Band gap of a local-pseudopotential model of virtual-crystal InAs0.5Sb0.5 in the zincblende structure

The lattice is face-centred cubic (F4̄3m), with a = 6.26 Å. In conventional axes, a primitive cell has In at (0, 0, 0), and As0.5Sb0.5 at (1/4, 1/4, 1/4). Reciprocal vectors G = (h, j, l) have integer entries that are all even or all odd, and a position τ has phase G·τ = 2π(hτ₁ + jτ₂ + lτ₃).

In eV, an electron has H = 3.84 |k + G|² + V, where |G|² = h² + j² + l², with no spin–orbit coupling and no cutoff on G. V(G) is the mean of w exp(−iG·τ) over the two atoms' positions τ. The model's form factors w vanish except at these G and their images under symmetry:

G | G² | w of In | w of As0.5Sb0.5
(1, 1, 1) | 3 | −1.9 | −3.81
(2, 0, 0) | 4 | −1.43 | −2.79
(2, 2, 0) | 8 | 0.41 | −0.41
(3, 1, 1) | 11 | 0.88 | 0.34

The lowest four bands Eₙ(k) are filled. Bound the gap Δ = min E₅(k) − max E₄(k) over the whole zone.

Bounds on V, |k| and the bands are rounded outwards (lower ones down, upper ones up), and scaled squared distances up. Unless stated otherwise, percentages and bounds on Δ come from the printed numbers.

Each species' structure factor gives the Fourier coefficients:

G | count | Σ exp(−iG·τ), In | Σ exp(−iG·τ), As0.5Sb0.5 | V(G)
(1, 1, 1) | 8 | 1 | i | −0.95 − 1.905i
(2, 0, 0) | 6 | 1 | −1 | 0.68
(2, 2, 0) | 12 | 1 | 1 | 0
(3, 1, 1) | 24 | 1 | −i | 0.44 − 0.17i

With their counts, the sizes add up to about 32.4, and subdividing the cell proves V ≥ −15.6. Symmetry and time reversal leave 1/48 of the zone, a polyhedron with corners Γ = (0, 0, 0), L = (1/2, 1/2, 1/2), X = (1, 0, 0), U = (1, 1/4, 1/4), K = (3/4, 3/4, 0) and W = (1, 1/2, 0). There |k| ≤ 1.119, so beyond a cutoff H ≥ d(G) = 3.84(|G| − 1.119)² − 15.6. Once every d exceeds 12, the Ritz matrix minus Σ V|G⟩⟨G|V/(d − 12) over omitted waves (Schur) is a lower matrix, whose levels below 12 eV are lower bounds. Where a coarse search puts the edges, the two matrices give:

waves | next G² | least d | E₄ at Γ | E₅ at Γ
27 | 11 | 3 | ≤ 7.06, no lower bound | ≤ 7.56, no lower bound
59 | 16 | 16 | [6.28, 6.60] | [6.74, 7.11]
137 | 27 | 48 | [6.5385, 6.5483] | [7.0632, 7.0696]
283 | 43 | 98 | [6.544440, 6.544526] | [7.067005, 7.067078]

With 283 waves, the main points of the zone have these levels.

k | levels for V = 0 | lower bands, roughly | E₄ | E₅
Γ | 0, 11.52 (×8) | −3.9, 6.5, 6.5 | [6.54, 6.55] | [7.06, 7.07]
L | 2.88 (×2), 10.56 (×6) | −3.0, 2.1, 5.9 | [5.90, 5.91] | [8.07, 8.08]
X | 3.84 (×2), 7.68 (×4) | −2.7, 2.0, 4.9 | [4.94, 4.95] | [8.56, 8.57]
W | 4.80 (×4), 12.48 (×4) | −2.7, 2.2, 4.3 | [4.56, 4.57] | [11.05, 11.06]
U | 4.32 (×3), 8.16 (×2) | −2.7, 2.1, 4.1 | [5.21, 5.22] | [9.05, 9.06]

In between, H(k) − 3.84|k|² is affine in k. So on a tetrahedron, the top Ritz value in the centre's four valence states is convex, and its corner values bound E₄ from above. For E₅, add to the lower matrix a large multiple of the projector on the centre's four lowest states. That has rank four, so the least eigenvalue μ is still at most E₅. For any point c, μ − 3.84|k − c|² is concave in k, so its least value at the corners bounds the whole cell. With rounded entries, twelve tetrahedra give E₅ ≥ 6.81:

corners (worst 6 cells) | μ there | c | 3.84 × squared distance to c | least difference
Γ, (1/2, 0, 0), (1/2, 1/8, 1/8), (1/2, 1/4, 0) | 6.81, 9.10, 9.34, 9.67 | Γ | 0, 0.96, 1.08, 1.20 | 6.81
Γ, (1/4, 1/4, 1/4), (1/2, 1/8, 1/8), (1/2, 1/4, 0) | 6.82, 8.02, 9.33, 9.72 | Γ | 0, 0.72, 1.08, 1.20 | 6.82
Γ, (1/4, 1/4, 1/4), (3/8, 3/8, 0), (1/2, 1/4, 0) | 6.83, 8.07, 9.37, 9.75 | Γ | 0, 0.72, 1.08, 1.20 | 6.83
(1/2, 1/4, 0), L, K, W | 9.65, 7.33, 8.72, 10.62 | (0.5, 0.5, 0.49) | 1.17, 0.01, 1.41, 1.89 | 7.31
(1/2, 1/4, 0), L, U, W | 9.75, 7.32, 8.66, 10.61 | (0.52, 0.49, 0.49) | 1.15, 0.01, 1.33, 1.81 | 7.31
(1/2, 1/8, 1/8), L, U, (1/2, 1/4, 0) | 9.34, 7.42, 8.74, 9.65 | (0.52, 0.49, 0.49) | 1.03, 0.01, 1.33, 1.15 | 7.41

Conversely, E₄ ≥ 6.54444 at Γ and E₅ ≤ 7.067078 there too, so Δ ≤ 0.522638. The slack is the distance to that, as a share of its size. Now bisect the worst cell repeatedly, each half keeping its parent's bound if that is better. Here the corner values and distances aren't rounded.

tetrahedra | max E₄ ≤ | min E₅ ≥ | Δ ≥ | slack | time
3 + 3 | 9.59 | 6.32 | −3.27 | 726% | 0.7 s
12 + 12 | 7.61 | 6.81 | −0.80 | 253% | 4.3 s
50 + 50 | 6.70 | 7.02 | 0.32 | 39% | 20 s
200 + 200 | 6.5516 | 7.0670 | 0.5154 | 1.4% | 83 s
600 + 200 | 6.54483 | 7.06700 | 0.52217 | 0.090% | 110 s

So 0.52217 ≤ Δ ≤ 0.522638 eV in this model. Before rounding, the cutoff's uncertainty in the two levels behind the upper bound makes up 34% of this interval. Discarding the cells whose bounds rule them out puts the maximum within 0.12 of Γ and the minimum within 0.0022 of Γ, up to symmetry. The direct gap at Γ is at most 7.067078 − 6.54444 = 0.522638, and so within 0.000468 of Δ.

Measured from E₄ at Γ, band 5 at three of these points depends on the form factors as follows.

w set to 0 at | Γ | L | X
no shell | [0.51, 0.53] | [1.52, 1.54] | [2.01, 2.03]
G² = 3 | [0.00, 0.01] | [−0.77, −0.76] | [−3.20, −3.19]
G² = 4 | [0.23, 0.24] | [0.66, 0.67] | [0.98, 0.99]
G² = 11 | [0.00, 0.01] | [0.28, 0.29] | [1.28, 1.29]